Critical couplings of the tail 1/r³ − 1/r⁵ outside a hard core in two dimensions, from Birman–Schwinger traces

In the continuum in two dimensions, H = −∇² − g v(r) (ħ = 1, mass ½), with v(r) = 1/r³ − 1/r⁵ outside a hard core at r = 1, where the wavefunction vanishes. Bound states with |m| = 1 appear at couplings g₁ < g₂ < …. Bound the first two from the sums Tₙ = Σⱼ gⱼ⁻ⁿ, then repeat for |m| = 2 and for |m| = 3.

Bounds are rounded outwards (lower ones down, upper ones up). Percentages come from the printed numbers.

At zero energy the decaying radial function is f/r, with f″ − f′/r = −g v f and f(∞) = 1. It fits the core when the Jost function D(g) = f(1) vanishes. In f = Σ(−g)ⁿfₙ, with f₀ = 1, the step from v fₙ to fₙ₊₁ turns r^(−p) into r^(2−p)/((p − 2)p). With D = Σ(−g)ⁿdₙ:

v f₀ = 1/r³ − 1/r⁵
f₁ = 1/(3r) − 1/(15r³)
d₁ = 1/3 − 1/15 = 4/15 ≈ 0.2666667
v f₁ = 1/(3r⁴) − 2/(5r⁶) + 1/(15r⁸)
f₂ = 1/(24r²) − 1/(60r⁴) + 1/(720r⁶)
d₂ = 1/24 − 1/60 + 1/720 = 19/720 ≈ 0.02638889
v f₂ = 1/(24r⁵) − 7/(120r⁷) + 13/(720r⁹) − 1/(720r¹¹)
f₃ = 1/(360r³) − 1/(600r⁵) + 13/(45360r⁷) − 1/(71280r⁹)
d₃ = 1/360 − 1/600 + 13/45360 − 1/71280 = 863/623700 ≈ 0.001383678
v f₃ = 1/(360r⁶) − 1/(225r⁸) + 443/(226800r¹⁰) − 5/(16632r¹²) + 1/(71280r¹⁴)
f₄ = 1/(8640r⁴) − 1/(10800r⁶) + 443/(18144000r⁸) − 1/(399168r¹⁰) + 1/(11975040r¹²)
d₄ = 1/8640 − 1/10800 + 443/18144000 − 1/399168 + 1/11975040 = 27029/598752000 ≈ 0.00004514223
d₅ ≈ 1.006592×10⁻⁶, d₆ ≈ 1.632551×10⁻⁸

Decimals are shown rounded, and later steps use unrounded values. D is the determinant Π(1 − g/gⱼ) of a positive kernel, so T₁ = d₁, T₂ = d₁T₁ − 2d₂, and so on by Newton's identities:

T₂ = 16/225 − 19/360 = 11/600 ≈ 0.01833333
T₃ = 11/2250 − 19/2700 + 863/207900 = 347/173250 ≈ 0.002002886
T₄ = 694/1299375 − 209/432000 + 863/2338875 − 27029/149688000 = 119111/498960000 ≈ 0.0002387185
T₅ ≈ 0.00002916680, T₆ ≈ 3.592511×10⁻⁶

Positivity means Tₙ^(−1/n) < g₁ < Tₙ₋₁/Tₙ. By Bonferroni's inequalities, the first zero of D cut off at order n is a lower bound for odd n and an upper one for even n. A validated node count gives 8.08368 < g₁ < 8.08369, and brackets give each printed bound's relative error, from the middle of that interval.

n | Tₙ^(−1/n) | Tₙ₋₁/Tₙ | zero at order n
1 | 3.75 (54%) | none | 3.75 (54%)
2 | 7.38 (8.7%) | 14.55 (80%) | none
3 | 7.93 (1.9%) | 9.16 (13%) | 6.51 (19%)
4 | 8.045 (0.48%) | 8.40 (3.9%) | none
5 | 8.072 (0.14%) | 8.19 (1.3%) | 7.97 (1.4%)
6 | 8.0804 (0.041%) | 8.119 (0.44%) | 8.097 (0.16%)

Four traces also define a 2×2 Ritz problem, (T₁ − gT₂)(T₃ − gT₄) = (T₂ − gT₃)², or g² − 73.81393g + 542.5115 = 0. Its roots G₁ ≈ 8.2781 and G₂ ≈ 65.536 give g₁ ≤ 8.28, 1.6 times closer than T₃/T₄, and g₂ ≤ 65.6. Taking G₂⁻⁴ ≈ 5.42×10⁻⁸ out of T₄ raises that trace's bound from 8.04504 to g₁ ≥ 8.04550, which removes 1.2% of its error. Taking G₁⁻² ≈ 0.014593 out of T₂ gives g₂ ≥ 16.3, which is 26% below the node count's g₂ ≈ 22.126.

For |m| = 2, the divisor is (p − 2)(p + 2):
v f₀ = 1/r³ − 1/r⁵
f₁ = 1/(5r) − 1/(21r³)
d₁ = 1/5 − 1/21 = 16/105 ≈ 0.1523810
v f₁ = 1/(5r⁴) − 26/(105r⁶) + 1/(21r⁸)
f₂ = 1/(60r²) − 13/(1680r⁴) + 1/(1260r⁶)
d₂ = 1/60 − 13/1680 + 1/1260 = 7/720 ≈ 0.009722222
v f₂ = 1/(60r⁵) − 41/(1680r⁷) + 43/(5040r⁹) − 1/(1260r¹¹)
f₃ = 1/(1260r³) − 41/(75600r⁵) + 43/(388080r⁷) − 1/(147420r⁹)
d₃ = 1/1260 − 41/75600 + 43/388080 − 1/147420 = 5042/14189175 ≈ 0.0003553413
d₄ = 11381/1333584000
T₂ = 256/11025 − 7/360 = 37/9800 ≈ 0.003775510
T₃ = 74/128625 − 1/675 + 5042/4729725 = 8821/55180125 ≈ 0.0001598583
T₄ = 141136/5793913125 − 37/1008000 + 80672/1489863375 − 11381/333396000 ≈ 7.663673×10⁻⁶
Then g² − 166.9578g + 2989.960 = 0, so 19.00 ≤ g₁ ≤ 20.5 and, from T₃, 28.7 ≤ g₂ ≤ 147.

For |m| = 3, the divisor is (p − 2)(p + 4):
v f₀ = 1/r³ − 1/r⁵
f₁ = 1/(7r) − 1/(27r³)
d₁ = 1/7 − 1/27 = 20/189 ≈ 0.1058201
v f₁ = 1/(7r⁴) − 34/(189r⁶) + 1/(27r⁸)
f₂ = 1/(112r²) − 17/(3780r⁴) + 1/(1944r⁶)
d₂ = 1/112 − 17/3780 + 1/1944 = 673/136080 ≈ 0.004945620
v f₂ = 1/(112r⁵) − 29/(2160r⁷) + 341/(68040r⁹) − 1/(1944r¹¹)
f₃ = 1/(3024r³) − 29/(118800r⁵) + 341/(6191640r⁷) − 1/(262440r⁹)
d₃ = 1/3024 − 29/118800 + 341/6191640 − 1/262440 = 633709/4597292700 ≈ 0.0001378440
d₄ ≈ 2.604803×10⁻⁶
T₂ = 400/35721 − 673/68040 = 1867/1428840 ≈ 0.001306654
T₃ = 1867/13502538 − 673/1285956 + 633709/1532430900 ≈ 0.00002845611
T₄ ≈ 3.01122813×10⁻⁶ − 6.46221617×10⁻⁶ + 0.00001458666172 − 0.00001041921367 ≈ 7.164600×10⁻⁷
Then g² − 305.6076g + 10314.25 = 0, so 34.3 ≤ g₁ ≤ 38.7 and, from T₃, 44.8 ≤ g₂ ≤ 267.

In these two cases node counts give g₁ ≈ 19.302 and 35.431, and g₂ ≈ 39.864 and 62.461, so g₂/g₁ goes from 2.74 to 2.07 and 1.76. Bargmann's 1/T₁ now falls short of g₁ by 66% and 73%, and T₂^(−1/2) by 16% and 22%. These intervals don't order the second |m| = 1 level and the first |m| = 3 level, which the node count puts at g ≈ 22.126 and 35.431.